Certifying the spin gap of the trivinylmethyl radical in the Hubbard model

The molecule is C₇H₉, with the SMILES [CH2]C=C(C=C)C=C. Its seven carbons, numbered in that order, have one π orbital each, and the six bonds are 1–2–3–4–5, 6–7 and 3–6. The Hamiltonian is H = −t Σ hᵢⱼ + U Σ nᵢ↑nᵢ↓, where hᵢⱼ = Σσ (c†ᵢσ cⱼσ + h.c.) hops along a bond. Here t = 1 and U = 3, so energies are in units of t.

For seven π electrons in this finite lattice model, E(S) is the lowest energy with total spin S. Which spin lies lowest, and by how much?

Bounds are rounded outwards (lower ones down, upper ones up, after a tiny safety margin that can shift even round values). Gaps and percentages come from the rounded numbers.

The Hückel levels are ±2, ±1 (twice) and 0, so seven free electrons leave an open shell, with one in the orbital at 0. That level is spanned by |1⟩ − |3⟩ + |5⟩ + |7⟩. Atoms 1, 3, 5 and 7 form one sublattice, against three in the other, so Lieb's theorem gives S = 1/2, but not the size of the gap.

S | multiplets | free electrons | E(S) ≤ (numerical eigenvector)
1/2 | 784 | −8.00 | −4.287
3/2 | 392 | −6.00 | −3.262
5/2 | 48 | −4.00 | −2.195
7/2 | 1 | 0.00 | 0.001

The trial states suggest Δ = E(3/2) − E(1/2) ≈ 1.025, but a positive lower bound on Δ needs a lower bound on E(3/2) above −4.287. We minimize ⟨H⟩ over moments for which ⟨A†B⟩ is a positive semidefinite matrix, and verify the dual solution in interval arithmetic. The sector enters as ⟨A†Z⟩ = 0 for Z = Σnᵢ − 7 and the total Sᶻ − S and S⁺, which annihilate a multiplet's top state. Moments are averaged over particle–hole conjugation and the six permutations of the atoms that preserve H. Rung 0 draws A and B from 1, cᵢσ, nᵢ, nᵢ↑nᵢ↓, cᵢ↑cᵢ↓ and the spins Sᵢ, and each later rung adds a family, all together with adjoints, spin-rotated images and i ↔ j.

rung | added | moments | seconds | E(1/2) ≥ | E(3/2) ≥ | Δ ≥ | Δ ≤
0 | – | 52 and 52 | 0.09 | −8.001 | −6.001 | −1.714 | 4.739
1 | nᵢ↓cᵢ↑ on the 7 atoms | 68 and 68 | 0.1 | −4.621 | −3.733 | 0.554 | 1.359
2 | Sᶻᵢcⱼ↑ + S⁻ᵢcⱼ↓ on the 6 bonds | 108 and 108 | 0.2 | −4.384 | −3.407 | 0.880 | 1.122
3 | Sᶻᵢcₖ↑ + S⁻ᵢcₖ↓ on the 6 pairs i, k two bonds apart | 163 and 163 | 0.3 | −4.349 | −3.384 | 0.903 | 1.087
4 | nᵢcⱼ↑ on the 6 bonds | 225 and 225 | 0.7 | −4.334 | −3.347 | 0.940 | 1.072
5 | c†c and cc on all 21 pairs (the D, Q and G conditions) | 345 and 345 | 1.9 | −4.326 | −3.305 | 0.982 | 1.064
6 | c†ⱼ↓cᵢ↑cᵢ↓ on the 6 bonds | 408 and 408 | 2.9 | −4.311 | −3.297 | 0.990 | 1.049
7 | the spin-½ parts of c†cc, one factor per atom, on the 6 connected triples | 591 and 591 | 7.9 | −4.297 | −3.280 | 1.007 | 1.035

Rung 1 is the first to prove Δ > 0, and the last bracket is 2.7% as wide as the expected gap. For the other spins, rung 1 without the condition on S⁺ gives E(S) ≥ −2.373 for all S ≥ 5/2. So the ground state is a doublet, and these bounds put every other spin at least 1.007 higher. Here the sectors are small enough for verified Cholesky factorizations of H − E. With the numerical eigenvectors they give −4.2876 ≤ E(1/2) ≤ −4.2875 and −3.2629 ≤ E(3/2) ≤ −3.2628, so 1.0246 ≤ Δ ≤ 1.0248. The differences of each rung's two lower bounds, 0.888, 0.977, 0.965, 0.987, 1.021, 1.014 and 1.017 from rung 1 on, are only estimates. At rung 7, a rotation-invariant mixture with only ⟨S²⟩ ≥ 15/4 has 261 moments and gives E(3/2) ≥ −3.770, a loss of 0.490. Keeping Sᶻ = 3/2 but dropping the condition on S⁺ gives −3.280, with no loss at these digits.

Some uncertified moments at rung 7, beside the symmetry-averaged trial states', are:

moment | S = 1/2, optimum | S = 1/2, trial | S = 3/2, optimum | S = 3/2, trial
⟨Sᶻ₁⟩ | 0.181 | 0.184 | 0.324 | 0.329
⟨Sᶻ₂⟩ | −0.075 | −0.081 | 0.144 | 0.139
⟨Sᶻ₃⟩ | 0.182 | 0.190 | 0.094 | 0.097
⟨h₁₂⟩ | 1.368 | 1.379 | 0.788 | 0.787
⟨h₂₃⟩ | 0.880 | 0.872 | 0.914 | 0.916
electrons per orbital at −2.000 | 1.896 | 1.895 | 1.870 | 1.870
electrons per orbital at −1.000 | 1.790 | 1.794 | 1.407 | 1.408
electrons per orbital at 0.000 | 1.000 | 1.000 | 1.000 | 1.000
electrons per orbital at 1.000 | 0.210 | 0.206 | 0.593 | 0.592
electrons per orbital at 2.000 | 0.104 | 0.106 | 0.130 | 0.130

For other values of U the first rungs give these lower bounds on Δ.

U | E(1/2) ≤ | E(3/2) ≤ | difference | rung 1 | rung 2 | rung 3 | rung 4 | rung 5 | rung 6 | rung 7
1 | −6.464 | −4.877 | 1.587 | 1.354 | 1.517 | 1.522 | 1.546 | 1.581 | 1.583 | 1.585
2 | −5.235 | −3.969 | 1.266 | 0.880 | 1.148 | 1.161 | 1.198 | 1.243 | 1.249 | 1.256
4 | −3.572 | −2.724 | 0.848 | 0.346 | 0.693 | 0.728 | 0.758 | 0.792 | 0.804 | 0.824
8 | −2.044 | −1.563 | 0.481 | 0.068 | 0.351 | 0.411 | 0.422 | 0.432 | 0.446 | 0.457
16 | −1.065 | −0.815 | 0.250 | 0.010 | 0.170 | 0.222 | 0.224 | 0.228 | 0.233 | 0.236